Seven quantum particles joined as a network of 13 bonds: bounds from springs

Seven distinguishable particles of mass 1 move in the two-dimensional continuum at zero total momentum. They are bonded along 16, 17, 24, 25, 27, 34, 35, 36, 37, 46, 47, 56, 57, and H = Σpᵢ²/2mᵢ + Σ_bonds v(r), with ħ = 1. Bound the ground-state energy E for v = −1/r and v = r.

Bounds are rounded outwards (lower ones down, upper ones up), and the constants in their formulas in the safe direction. Percentages come from the printed numbers.

If the kinetic energy is at least Σap², with each p conjugate to its bond, then E is at least the sum of the lowest levels e(a) of ap² + v. The naive split divides each particle's 1/2m equally among its bonds. Any springs kr²/2 on the bonds give a split that wastes nothing: if their ground state has ⟨r²⟩ = D on a bond, then a = kD²/2 and p = Σₗ⟨rₗ·r⟩pₗ/⟨r²⟩ (optimized Hall–Post). In the tables D, a and e are rounded down in turn, and sums count each bond of a row. For k = 1 the normal modes' z = ω² solve (z − 4)(z⁵ − 22z⁴ + 186z³ − 750z² + 1430z − 1022) = 0, and are 1.88, 3.05, 4, 4.63, 5.81, 6.63, so Σω = ΣD ≈ 12.25.
bonds | naive a | D | a
16 | 1/4 + 1/8 = 3/8 | 1.081054 | 0.584338
17 | 1/4 + 1/10 = 7/20 | 1.063336 | 0.565341
24, 25 | 1/6 + 1/8 = 7/24 | 0.976101 | 0.476386
27 | 1/6 + 1/10 = 4/15 | 0.933227 | 0.435456
34, 35 | 1/8 + 1/8 = 1/4 | 0.910072 | 0.414115
36 | 1/8 + 1/8 = 1/4 | 0.912805 | 0.416606
37 | 1/8 + 1/10 = 9/40 | 0.879596 | 0.386844
46, 56 | 1/8 + 1/8 = 1/4 | 0.929938 | 0.432392
47, 57 | 1/8 + 1/10 = 9/40 | 0.876029 | 0.383713

For v = −1/r, scaling gives e(a) = −1/a. The best springs obey k ∝ 1/D^(3/2), solved by iteration (0.08 s) and rounded.
bond | naive e | e at k = 1 | tuned k | D | a | e
16 | −2.667 | −1.712 | 0.51 | 1.4279 | 0.5199 | −1.924
17 | −2.858 | −1.769 | 0.53 | 1.3881 | 0.5106 | −1.959
24 (×2) | −3.429 | −2.100 | 0.78 | 1.0735 | 0.4494 | −2.226
27 | −3.750 | −2.297 | 0.85 | 1.0173 | 0.4398 | −2.274
34 (×2) | −4.000 | −2.415 | 0.94 | 0.9475 | 0.4219 | −2.371
36 | −4.000 | −2.401 | 0.9 | 0.9785 | 0.4308 | −2.322
37 | −4.445 | −2.586 | 1 | 0.9113 | 0.4152 | −2.409
46 (×2) | −4.000 | −2.313 | 0.85 | 1.0131 | 0.4362 | −2.293
47 (×2) | −4.445 | −2.607 | 0.98 | 0.9222 | 0.4167 | −2.400
Summing over bonds gives E ≥ −49.468 (naive), −29.635 (k = 1) and −29.468 (tuned k). Parabolas α + 1.76 kr²/2 that touch v lie above it, so envelope theory gives Σα + Σω ≤ −22.098 + 11.107 × √1.76, and E ≤ −7.362. A Gaussian with variances sD has ⟨H⟩ ≤ 2.7768/s − 16.029/√s, so E ≤ −23.131 at s = 0.12. Write it as exp(−ρ²/4s). Any function of this hyperradius ρ sees at most −0.92560∇² − 51.969/ρ in 12 dimensions, the operator that reproduces those terms, so E ≤ −24.114.
Thus −29.468 ≤ E ≤ −24.114. Relative to the best upper bound, the three splits fall short by 105%, 23% and 22%, and the envelope misses by 69%. Tuning the springs closes 3% of the gap left at k = 1.

For v = r, scaling gives e(a) ≥ 1.73721 a^(1/3). The best springs obey k ∝ 1/√D, solved by iteration (0.05 s) and rounded.
bond | naive e | e at k = 1 | tuned k | D | a | e
16 | 1.252 | 1.45235 | 0.88 | 1.139231 | 0.571052 | 1.44126
17 | 1.224 | 1.43644 | 0.89 | 1.116889 | 0.555111 | 1.42772
24 (×2) | 1.152 | 1.35676 | 0.94 | 0.999204 | 0.469252 | 1.34996
27 | 1.118 | 1.31674 | 0.96 | 0.952787 | 0.435745 | 1.31703
34 (×2) | 1.094 | 1.29486 | 0.98 | 0.919450 | 0.414240 | 1.29499
36 | 1.094 | 1.29746 | 0.98 | 0.925999 | 0.420162 | 1.30114
37 | 1.056 | 1.26579 | 1 | 0.886858 | 0.393258 | 1.27275
46 (×2) | 1.094 | 1.31364 | 0.97 | 0.946427 | 0.434426 | 1.31570
47 (×2) | 1.056 | 1.26237 | 1 | 0.885913 | 0.392420 | 1.27185
Summing over bonds gives E ≥ 14.536 (naive), 17.22404 (k = 1) and 17.22490 (tuned k). Parabolas α + 1.08 kr²/2 that touch v lie above it, so envelope theory gives Σα + Σω ≤ 6.275 + 11.995 × √1.08, and E ≤ 18.741. A Gaussian with variances sD has ⟨H⟩ ≤ 2.99853/s + 15.9791 √s, so E ≤ 17.290 at s = 0.52. Functions of its hyperradius see at most −0.999510∇² + 4.70977 ρ in 12 dimensions, so E ≤ 17.274.
Thus 17.22490 ≤ E ≤ 17.274. Relative to the best upper bound, the three splits fall short by 16%, 0.29% and 0.28%, and the envelope misses by 8.5%. Tuning the springs closes 2% of the gap left at k = 1.